The magnetization curve of the spin-(1, ½, 3/2) Heisenberg twisted AB₂ chain

Each cell n ∈ ℤ has spins aₙ, bₙ and cₙ of lengths 1, ½ and 3/2 (ħ = 1), and

H = H₀ − h Sᶻ_total, with H₀ = Σₙ [aₙ·bₙ + cₙ·aₙ₊₁ + 2 (aₙ·cₙ + bₙ·aₙ₊₁)].

Bound M, the ground state's Sᶻ per cell, for h ≥ 0.

Bounds on energies, M and h are rounded outwards (lower ones down, upper ones up). Widths come from the printed bounds.

Let e(h) be the ground-state energy per cell. At h = 3.75, the translates of

K = a₁·b₁ + c₁·a₂ + 2 a₁·c₁ + 2 b₁·a₂ − 2.25 aᶻ₁ − 1.5 aᶻ₂ − 3.75 bᶻ₁ − 3.75 cᶻ₁

add up to H. The lowest sectors of K begin at −11.4985 for total Sᶻ = 0 (16 states), −11.474 for 1 (14), −10.648 for 2 (9) and −8.656 for 3 (4). So e(3.75) ≥ −11.499.

Below, L ≤ e comes in the same way from clusters of up to eight spins, with optimized weights. These are separate certificates, which are not printed, and L(3.75) = −11.314 improves on the bound from K. A matrix-product state with ⟨H₀⟩ ≤ ε and magnetization m (both rounded safely) gives e ≤ U = ε − hm, rounded up. Reversing all spins shows that M ≥ 0 for h > 0. A ground state at h is a trial state at h′, so (h′ − h)M ≤ U(h) − L(h′), and the best h′ on each side gives the last column. A cluster certificate proves M = 3 for h > 9.001.

h | ε | m | U | L | proved M
0 | −7.5173 | 1 | −7.5173 | −7.586 | within ±1.02
0.75 | −7.5173 | 1 | −8.2673 | −8.296 | 0.90 to 1.02
1.5 | −7.5173 | 1 | −9.0173 | −9.046 | 0.961 to 1.021
2.25 | −7.5173 | 1 | −9.7673 | −9.802 | 0.980 to 1.032
3 | −7.5173 | 1 | −10.5173 | −10.554 | 0.987 to 1.063
3.75 | −7.5173 | 1 | −11.2673 | −11.314 | 0.99 to 1.19
4.5 | −6.8018 | 1.164 | −12.0398 | −12.158 | 0.99 to 1.47
5.25 | −5.419 | 1.4483 | −13.0225 | −13.136 | 1.15 to 1.73
6 | −3.8859 | 1.7208 | −14.2107 | −14.314 | 1.43 to 2.01
6.75 | −2.1073 | 2 | −15.6073 | −15.711 | 1.72 to 2.24
7.5 | −0.3429 | 2.2457 | −17.1856 | −17.28 | 1.96 to 2.46
8.25 | 1.8783 | 2.5277 | −18.9752 | −19.029 | 2.26 to 2.70
9 | 6.00001 | 3 | −20.99999 | −21.00001 | 2.62 to 3
9.75 | 6 | 3 | −23.25 | −23.25 | 3

The trial energy −7.5173 − h exceeds L(0) by at most 0.0687 and L(3.75) by at most 0.0467, so 1 − 0.0687/h ≤ M ≤ 1 + 0.0467/(3.75 − h) in between. For 0.9375 ≤ h ≤ 2.8125, this keeps M within 0.92 to 1.05, where 1 is 1/3 of saturation. The trial state at h = 0 has, averaged over n, ⟨aᶻₙ⟩ = −0.722, ⟨bᶻₙ⟩ = 0.430, ⟨cᶻₙ⟩ = 1.292, ⟨aₙ·bₙ⟩ = −0.508, ⟨cₙ·aₙ₊₁⟩ = −1.523, ⟨aₙ·cₙ⟩ = −2.057 and ⟨bₙ·aₙ₊₁⟩ = −0.686.

At h = 2.25, the rows 0.75 and 3.75 give (−8.296 + 9.7673)/1.5 ≤ M ≤ (−9.7673 + 11.314)/1.5. That interval depends on the cluster (a run of sites in the order a₁, b₁, c₁, a₂, …) as follows. The row a₁…a₂ beats the −11.499 of K on the same cluster, because K has simple weights in place of the optimal ones.

best of up to three clusters of each length, by the sum of both L | L(0.75) | L(3.75) | M(2.25) | width, as a part of saturation | time
a₁…a₂ | −9.368 | −11.49 | 0.26 to 1.15 | 30% | 0.07 s
b₁…c₂ | −8.427 | −11.915 | 0.89 to 1.44 | 18% | 0.1 s
a₁…c₂ | −8.396 | −11.404 | 0.91 to 1.10 | 6.3% | 0.4 s
a₁…a₃ | −8.335 | −11.314 | 0.954 to 1.032 | 2.6% | 0.8 s
first table (up to 8 spins) | −8.296 | −11.314 | 0.980 to 1.032 | 1.7% | 1 s

The rounded table can't prove an exactly flat plateau, but it limits how wide one can be. A state of magnetization M has ⟨H₀⟩ ≥ L + hM for every row of the first table. To be a ground state it must lie at or below every trial energy, which is possible only between the fields listed here for chosen values of M.

M | ⟨H₀⟩ ≥ | lowest h | highest h
0 | −7.586 | 0 | (−7.5173 + 7.586)/1 ≤ 0.07
1 | −7.546 | 0 | (−6.8018 + 7.546)/(1.164 − 1) ≤ 4.54
2 | −2.211 | (−2.211 + 3.8859)/(2 − 1.7208) ≥ 5.99 | (−0.3429 + 2.211)/(2.2457 − 2) ≤ 7.61